A one-dimensional complex A₃BC with contact forces

The real line holds three bosons A of mass 1 and charge −1, one particle B of mass 2 and charge −1 and one particle C of mass 3 and charge 6. H = Σpᵢ²/2mᵢ + Σgᵢⱼδ(xᵢ − xⱼ) over ten pairs (ħ = 1), with the charges' products g(AA) = 1, g(AB) = 1, g(AC) = −6 and g(BC) = −6. Is A₃BC stable, and where is the bottom E of its spectrum?

Decimal bounds, including those on the margin of stability, are rounded outwards (lower ones down, upper ones up). Percentages come from the printed bounds.

A pair of reduced mass μ has the cusp exp(−κ|x|), with κ = −μg: κ(AA) = −1 × 1/2 = −1/2, κ(AB) = −1 × 2/3 = −2/3, κ(AC) = 6 × 3/4 = 9/2 and κ(BC) = 6 × 6/5 = 36/5. So AC is bound at −½ × 9/2 × 6 = −27/2 and BC is bound at −½ × 36/5 × 6 = −108/5.

Hall–Post: the internal kinetic energy is the sum of the pairs' relative ones with weights (mᵢ + mⱼ)/8, and each weight divides that pair's energy. Dropping the AA and AB repulsion leaves E ≥ −3 × (27/2)/(1/2) − (108/5)/(5/8) = −2889/25 = −115.5600.

Barta: E is at least the least Hψ/ψ of any positive ψ. The product ψ of the ten cusps cancels every δ, and decays in each gap at the rate a = Σκ of the pairs spanning it. With vᵢ = −∂ᵢ ln ψ/mᵢ, the ten orderings up to reflection have
ordering | a | v | Hψ/ψ = −Σ½mv² | probability
AAABC | 17/6, 20/3, 23/2, 207/10 | −17/6, −23/6, −29/6, −23/5, 69/10 | −6937/60 | 0.0306
AAACB | 17/6, 20/3, 23/2, 26/5 | −17/6, −23/6, −29/6, 21/10, 13/5 | −437/12 | 0.1220
AABAC | 17/6, 20/3, 218/15, 207/10 | −17/6, −23/6, −59/15, −37/6, 69/10 | −21107/180 | 0.0242
AABCA | 17/6, 20/3, 218/15, 17/6 | −17/6, −23/6, −59/15, 39/10, 17/6 | −9659/180 | 0.1771
AACAB | 17/6, 20/3, 281/30, 26/5 | −17/6, −23/6, −9/10, 25/6, 13/5 | −1681/60 | 0.1498
AACBA | 17/6, 20/3, 281/30, 17/6 | −17/6, −23/6, −9/10, 49/15, 17/6 | −4907/180 | 0.2748
ABAAC | 17/6, 281/30, 218/15, 207/10 | −17/6, −49/15, −31/6, −37/6, 69/10 | −21323/180 | 0.0173
ABACA | 17/6, 281/30, 218/15, 17/6 | −17/6, −49/15, −31/6, 39/10, 17/6 | −1975/36 | 0.1261
ACAAB | 17/6, 218/15, 281/30, 26/5 | −17/6, −39/10, 31/6, 25/6, 13/5 | −3337/60 | 0.0687
BAAAC | 26/5, 281/30, 218/15, 207/10 | −13/5, −25/6, −31/6, −37/6, 69/10 | −7153/60 | 0.0094
The least value, in BAAAC, proves E ≥ −7153/60 ≥ −119.2167. The probabilities go as 1/Πa, and averaging with their unrounded values gives E ≤ −45.9223.

The v need not be a gradient. Squaring ∂ᵢ + mᵢvᵢ proves E ≥ −max Σ½mv² whenever the separation speeds of two neighbours, before and after their exchange, add up to at least −2g: −2 for AA, −2 for AB, 12 for AC and 12 for BC. The optimum rounds to this, with v reversed and negated in mirror images.
ordering | v | Σ½mv²
AAABC | −1.54, −2.54, −3.54, −3.07, 4.6 | 51.8423
AAACB | −3.06, −4.06, −5.06, 0.71, 5.04 | 51.88315
AABAC | −1.39, −2.39, −2.41, −4.88, 4.5 | 51.9124
AABCA | −2.79, −3.79, −3.71, 2.84, 5.46 | 51.8424
AACAB | −4.32, −5.32, −0.96, 5.27, 3.62 | 51.85565
AACBA | −4.27, −5.27, −1.08, 4.37, 4.02 | 51.9296
ABAAC | −1.3, −1.77, −3.75, −4.75, 4.44 | 51.8608
ABACA | −2.64, −3, −5.08, 2.73, 5.54 | 51.91315
ACAAB | −5.57, −2.67, 4.97, 3.97, 2.33 | 51.8656
BAAAC | −1.14, −2.67, −3.67, −4.67, 4.43 | 51.9403
In AACBA, for instance, AA has 2 × (−1) = −2, AC has 4.19 + 7.81 = 12 with ACABA, CB has 5.45 + 6.55 = 12 with AABCA and BA has −0.35 − 1.65 = −2 with AACAB. Hence E ≥ −51.9403.

For an upper bound, let the rate in a gap depend freely on the two groups that it separates: a = 3.8 for A–A₂BC, 7 for B–A₃C, 17.5 for C–A₃B, 7.8 for A₂–ABC, 10.7 for AB–A₂C, 14.3 for AC–A₂B and 11.9 for BC–A₃.
ordering | probability, rounded to sum to 1 | v | Σ½mv² | contacts Σga
AAABC | 0.0469 | −3.8, −4, −4.1, −2.8, 35/6 | 82.51 | 3.8 + 7.8 + 11.9 − 105 = −81.5
AAACB | 0.1173 | −3.8, −4, −4.1, 49/30, 3.5 | 39.88 | 3.8 + 7.8 − 71.4 − 42 = −101.8
AABAC | 0.0390 | −3.8, −4, −3.25, −3.2, 35/6 | 81.94 | 3.8 + 7.8 + 14.3 − 105 = −79.1
AABCA | 0.1798 | −3.8, −4, −3.25, 3.5, 3.8 | 51.38 | 3.8 + 7.8 − 85.8 − 22.8 = −97
AACAB | 0.1305 | −3.8, −4, −29/30, 3.7, 3.5 | 35.72 | 3.8 − 46.8 − 64.2 + 7 = −100.2
AACBA | 0.2403 | −3.8, −4, −29/30, 3.45, 3.8 | 35.74 | 3.8 − 46.8 − 64.2 + 3.8 = −103.4
ABAAC | 0.0285 | −3.8, −3.45, −3.6, −3.2, 35/6 | 81.76 | 3.8 + 10.7 + 14.3 − 105 = −76.2
ABACA | 0.1311 | −3.8, −3.45, −3.6, 3.5, 3.8 | 51.20 | 3.8 + 10.7 − 85.8 − 22.8 = −94.1
ACAAB | 0.0712 | −3.8, −3.5, 3.6, 3.7, 3.5 | 51.17 | −22.8 − 85.8 + 10.7 + 7 = −90.9
BAAAC | 0.0154 | −3.5, −3.7, −3.6, −3.2, 35/6 | 81.74 | 7 + 10.7 + 14.3 − 105 = −73
The unrounded entries give E ≤ −48.1370, and sums of 3, 8 and 24 such functions, with identical particles told apart and then symmetrized, give −48.6562, −49.0384 and −49.3298 (4.1 s).

Against E ≤ −49.3298, relative gaps are 134% for Hall–Post, 142% for Barta and 5.2% for the unrounded v, whose bound is −51.8841 (40 ms). Dropping the AA repulsion lowers that to −57.508. Dropping the AB repulsion lowers that to −59.031. Uncertified, the optimum's multipliers (and the trial state) give probability 0.187 (0.223) to AACBA, 0.170 (0.180) to AABCA and 0.130 (0.133) to ABACA, the trial state's three likeliest orderings, while ⟨δ⟩ is 1.61 (1.81) for AA, 2.09 (2.40) for AB, 4.08 (3.90) for AC and 6.90 (6.82) for BC.

The same bound on the fragments gives thresholds of at least −43.4225 for A + A₂BC, at least −35.5401 for B + A₃C, at least −33.3762 for A₂ + ABC, at least −25.3380 for AB + A₂C, −108/5 for BC + A₃, −27/2 for AC + A₂B and 0 for C + A₃B. So A₃BC is stable, by at least 5.9073, or about 12% of |E|.